Ground state of 4 logarithmic charges on the half-line x > −6 beside 2 fixed charges

4 classical unit charges move on the half-line x > −6, with the pair energy −ln|x − x′|. Each also has the energy U(x) = x − 2 ln|x + 6| − 3 ln|x|, from a uniform field, a charge 2 fixed at −6 and a charge 3 fixed at 0. Find the lowest energy E₀, and how many charges lie on each side of 0.

Bounds, including the cost of any other n, are rounded outwards (lower ones down, upper ones up). Gaps come from the printed bounds.

With the order fixed, and the number n of charges left of 0, every term is convex, so the energy lies above its tangent plane and a stationary point is that sector's minimum. Following Stieltjes, let y = Π(x − x_i). The force on x_i from the other mobile charges is y″/(2y′), and must equal U′ = 1 − 2/(x + 6) − 3/x. So (x² + 6x)y″ + (−2x² − 2x + 36)y′ vanishes at all 4 zeros of y, and is a multiple of y. The leading power fixes the factor as −8x + λ, with λ still free.

Moving −8xy to the left leaves a tridiagonal eigenvalue problem for λ:
1 ↦ 8x
x ↦ 6x² − 2x + 36
x² ↦ 4x³ − 2x² + 84x
x³ ↦ 2x⁴ + 144x²
x⁴ ↦ 4x⁴ + 216x³
The leading minors of λ minus this matrix, by the three-term recursion, are
λ
λ² + 2λ − 288
λ³ + 4λ² − 788λ − 576
λ⁴ + 4λ³ − 1364λ² − 1728λ + 165888
λ⁵ − 1812λ³ + 2000λ² + 513216λ − 414720

The last has 5 real roots. Each gives a y with a different n, as isolating its zeros in interval arithmetic shows, so every sector is covered. Σx and E use the unrounded zeros.
λ | Σx | zeros | n | E, at least
−38.965 | 21.483 | 1.829, 3.679, 6.186, 9.789 | 0 | −23.8939
−18.402 | 11.201 | −4.955, 2.513, 5.022, 8.621 | 1 | −33.1340
0.807 | 1.596 | −5.245, −4.115, 3.643, 7.313 | 2 | −38.5052
19.146 | −7.573 | −5.395, −4.548, −3.301, 5.671 | 3 | −40.319058
37.414 | −16.707 | −5.492, −4.801, −3.84, −2.574 | 4 | −38.6076
Each sector attains its E, so −40.319058 ≤ E₀ ≤ −40.319057, with n = 3. Any other n costs at least 1.7 more. For n = 3, y ≈ x⁴ + 7.573x³ − 17.75x² − 244.3x − 459.4.

Cluster bounds, for comparison. Averaging over all subsets of m charges, E is 12/(m(m − 1)) times the mean energy of a subset in the weaker field tU, with t = (m − 1)/3. The same equation gives a subset's minimum. The last column is the gap per pair, relative to the unit coupling.
m | t | best positions | minimum | factor | lower bound | gap
2 | 1/3 | −4.943, 5.547 | −7.12823 | 6 | −42.770 | 41%
3 | 2/3 | −5.269, −3.814, 5.639 | −20.66474 | 2 | −41.330 | 17%